Slowest relaxation of a stirred mixture of 3 species

N particles react by
2A ⇌ A + B, k = 6 forward, 4 back
2A ⇌ A + C, k = 3 forward, 2 back
2A ⇌ B + C, k = 18 forward, 8 back
A + B ⇌ 2B, k = 3 forward, 2 back
A + C ⇌ 2B, k = 3 forward, 2 back
2B ⇌ 2C, k = 2 forward, 2 back
at rates k·nn′/N, or k·n(n − 1)/N for like reactants. Bound the master equation's least nonzero decay rate Δ, over all compositions, as N → ∞.

All bounds are rounded outwards (lower ones down, upper ones up). The percentage width comes from the printed bounds.

Write dp/dt = −Hp/N. Detailed balance holds at A:B:C = 2:3:3, so H is similar to a sum of positive terms hᵢⱼ, one for each pair of particles. Two particles: H = [[54,−4,−2,0,−8,0], [−12,7,0,−4,0,0], [−6,0,5,−4,0,0], [0,−3,−3,12,0,−4], [−36,0,0,0,8,0], [0,0,0,−4,0,4]] on AA,AB,AC,BB,BC,CC. So a pair term has norm at most 60.597.

Upper bounds. The fractions obey a′ = −45a² + ab − ac + 4b² + 16bc, b′ = 24a² − ab + 6ac − 10b² − 8bc + 4c², c′ = 21a² − 5ac + 6b² − 8bc − 4c². Near an equilibrium, linear observables are eigenfunctions up to an error of order 1/√N, so each nonzero eigenvalue x of the linearized dynamics is at least Δ. Its matrix is minus the Jacobian. For example, by composition A:B:C,
2:3:3 has [[180,−74,−46], [−111,86,−12], [−69,−12,58]]/8, x(4x² − 162x + 1211) = 0, so Δ ≤ (81 − √1717)/4 ≤ 9.8909.

Lower bounds. H² sums products of pair terms that coincide (≥ 0), share one particle (T) or are disjoint (R ≥ 0). If T + tR ≥ κH for n particles and some fixed t, averaging over the n-subsets of N particles gives T + tR(n − 3)/(N − 3) ≥ κH(N − 2)/(n − 2). For large N the left side is at most H², so Δ ≥ κ/(n − 2). For n = 3, κ is the least generalized eigenvalue away from the zero mode. On the class of connected states on which H acts:
AAA,AAB,AAC,ABB,ABC,ACC,BBB,BBC,BCC,CCC: H = [[162,−8,−4,0,−8,0,0,0,0,0], [−36,68,0,−12,−2,0,0,−16,0,0], [−18,0,64,−4,−4,−4,0,0,−16,0], [0,−18,−6,26,0,−4,−12,0,0,0], [−108,−6,−12,0,20,0,−12,−4,0,0], [0,0,−6,−4,0,14,0,−4,0,0], [0,0,0,−6,−3,0,36,0,−4,0], [0,−36,0,0,−3,−6,0,28,0,−12], [0,0,−36,0,0,0,−12,0,20,0], [0,0,0,0,0,0,0,−4,0,12]], T = [[17676,−1304,−572,88,−928,16,96,160,64,0], [−5868,2234,168,−564,182,128,96,−536,0,192], [−2574,168,1478,−276,4,−76,288,8,−352,0], [594,−846,−414,602,60,−72,−516,112,128,0], [−12528,546,12,120,862,0,−468,−116,32,0], [108,192,−114,−72,0,130,48,−100,0,0], [324,72,216,−258,−117,24,900,12,−160,0], [1620,−1206,18,168,−87,−150,36,556,0,−288], [648,0,−792,192,24,0,−480,0,288,0], [0,144,0,0,0,0,0,−96,0,96]], κ = 2.201
So Δ ≥ 2.20.

Lower bounds on Δ as n grows. Knabe's version uses only the n-particle gap ε and the pair term's norm, and the other columns are κ/(n − 2):
n | largest matrix | gap ε of H ≥ | Knabe (ε − 60.597)/(n − 2) | t = 0 | t = 1 | t = 100 | seconds
3 | 10 | 7.614 | none | 2.20 | 2.20 | 2.20 | 0.02
4 | 15 | 16.19 | none | 3.38 | 5.08 | 9.74 | 0.02
5 | 21 | 28.13 | none | 4.01 | 6.81 | 9.831 | 0.03
7 | 36 | 56.74 | none | 4.67 | 8.20 | 9.864 | 0.03
10 | 66 | 86.8 | 3.27 | 5.23 | 8.92 | 9.876 | 0.04
15 | 136 | 136.4 | 5.831 | 5.74 | 9.32 | 9.8823 | 0.09
25 | 351 | 235.4 | 7.60 | 6.11 | 9.58 | 9.8861 | 0.7

So 9.8861 ≤ Δ ≤ 9.8909, a width of 0.049% of the upper bound. A worst state (uncertified) at n = 25, t = 100 has mean composition 24:38:38%, against 25.0:37.5:37.5% for the best equilibrium above.